Bosons with three-body repulsion on the dice lattice at filling 1

Each site of the infinite dice lattice (a triangular array of A sites, with a B site in every triangle joined to its corners) holds any number of bosons, n = b†b. An A site (1/3 of all) has 6 neighbours, and a B site has 3 neighbours.
H = −Σ_⟨ij⟩ K_ij + Σ u_i, with K_ij = b_i†b_j + h.c. and u = −n(n − 1) + (8/3)n(n − 1)(n − 2).
Bound e, the lowest energy per site at mean density ⟨n⟩ = 1.

Bounds and percentage ranges are rounded outwards (lower ends down, upper ends up). Gaps and other percentages come from the printed numbers.

Anderson's bound writes H as a sum of overlapping cluster Hamiltonians h, each at least its lowest level. A chemical potential handles the density: replacing u by v = u + 3.2n shifts e by 3.2. Each h conserves N = Σ n, so small N can be diagonalized (levels at or near the minimum are rounded down, to certified floors). For the tail of large N, h is bounded by a sum of one-site floors, since ±K_ij ≤ n_i + n_j.
A bond, from A to B, has h = −K₁₂ + (1/6)v₁ + (1/3)v₂. On |0, 2⟩, |1, 1⟩, |2, 0⟩ it is [22/15, −√2, 0; −√2, 1.6, −√2; 0, −√2, 11/15]. For N = 0…4 the lowest levels are 0, −0.235, −0.7078, −0.703, −0.123. For whole n the floor is (4/9)n³ − 1.5n² + (53/90)n ≥ 2n − 86/15 on A and (8/9)n³ − 3n² + (98/45)n ≥ 2n − 68/15 on B, so h ≥ 2N − 154/15, which is at least −0.2667 from N = 5 on. So e ≥ −3.2 + 2 × (−0.7078) ≥ −4.616.

For the star of bonds around an A site, let h be u + 3.24n at the centre, plus the mean of 2u + 6.48n − 6K over its 6 neighbours. For N = 0…10 the lowest levels are 0, −0.517, −1.326, −1.954, −2.406, −2.697, −2.8407, −2.8414, −2.696, −2.391, −1.905, and none is below −1.195 from there to N = 15. For whole n the floor is (8/3)n³ − 9n² + (268/75)n ≥ 3.9n − 15.32 on the centre and (8/9)n³ − 3n² + (493/225)n ≥ 3.9n − 623/75 on each of 6 tips, so h ≥ 3.9N − 65.16, which is at least −2.76 from N = 16 on. The stars add up to H with u replaced by u + 3.24n, so e ≥ −3.24 + 1/3 × (−2.8414) ≥ −4.188.

Trial states bound e from above. The best Gutzwiller product of one-site states that was found has probabilities P(0), P(1), … ≈ 0.200, 0.409, 0.343, 0.047, 0.001, <0.001, … with |⟨b⟩| = 1.05 on A, and 0.367, 0.399, 0.220, 0.014, <0.001, … with |⟨b⟩| = 0.90 on B. From its unrounded amplitudes, on-site energy −0.249 and hopping −3.777 give e ≤ −4.026. Products of clusters of 2 and 1 sites, holding 1/6 of the bonds, give −4.034. Those of 4 sites, holding 5/12 of the bonds, give −4.047.

In the table, a cluster's bonds first have equal weights within a class, each with its share of its ends. Then each u, n and bond gets its own weight. The chemical potential is optimized for every entry. Sectors up to the listed N (lower for a row's smaller clusters) are certified one by one, on symmetric states, which hold the lowest level by Perron–Frobenius. Gaps from the reweighted bounds to −4.047 are relative to T = 3.79, the size of the hopping energy in the cluster product.
clusters | sites | N ≤ | states in the largest sector | e ≥ (equal) | e ≥ (reweighted) | gap | seconds
bonds | 2 | 24 | 25 | −4.615 | −4.615 | 15% | 0.1
4-rings | 4 | 10 | 91 | −4.305 | −4.305 | 6.8% | 0.1
two 4-rings on one bond | 6 | 15 | 7872 | −4.233 | −4.224 | 4.7% | 2
stars | 7, 4 | 17 | 797 | −4.230 | −4.188 | 3.7% | 0.7

Once averaged over the lattice's symmetries, a state has the same ⟨n⟩, ⟨u⟩ and ⟨K⟩ throughout each class, and reweighting exploits that. The optimum of the equally weighted stars has these uncertified averages:
part | averages | its best share of the class's u or K
α: 1 A site of degree 6 | ⟨n⟩ = 1.25, ⟨u⟩ = −0.25 | 0.99
β: 6 B sites of degree 1 | ⟨n⟩ = 0.82, ⟨u⟩ = −0.29 | 1.00
6 bonds α–β | ⟨K⟩ = 1.89 | 1.00
γ: 1 B site of degree 3 | ⟨n⟩ = 0.94, ⟨u⟩ = −0.34 | <0.01
δ: 3 A sites of degree 1 | ⟨n⟩ = 1.35, ⟨u⟩ = −0.37 | 0.01
3 bonds γ–δ | ⟨K⟩ = 2.11 | <0.01
After reweighting, and leaving out any cluster whose bonds get almost no weight, ⟨u⟩ = −0.22 on A sites, ⟨u⟩ = −0.31 on B sites and ⟨K⟩ = 1.95 on bonds. Leaving the weights of n, of u or of the bonds unoptimized gives −4.218, −4.221 or −4.220. With all weights free, also making equivalent sites agree on every P(n) up to n = 4 gives −4.187. Thus −4.187 ≤ e ≤ −4.047, and the Gutzwiller bound is too high by 0.55% to 4.3% of T.

With the hopping scaled by s, using reweighted stars:
s | e ≥ | Gutzwiller e ≤ | its largest |⟨b⟩|
1/4 | −1.421 | −1.379 | 0.92
1/2 | −2.288 | −2.200 | 0.99
3/4 | −3.223 | −3.095 | 1.03
5/4 | −5.172 | −4.980 | 1.07
3/2 | −6.170 | −5.950 | 1.08
2 | −8.190 | −7.922 | 1.10
As e is concave in s, the true hopping energy at s = 1 is at least (−8.19 + 4.047)/1 = −4.143 and at most (−4.047 + 2.288)/0.5 = −3.518.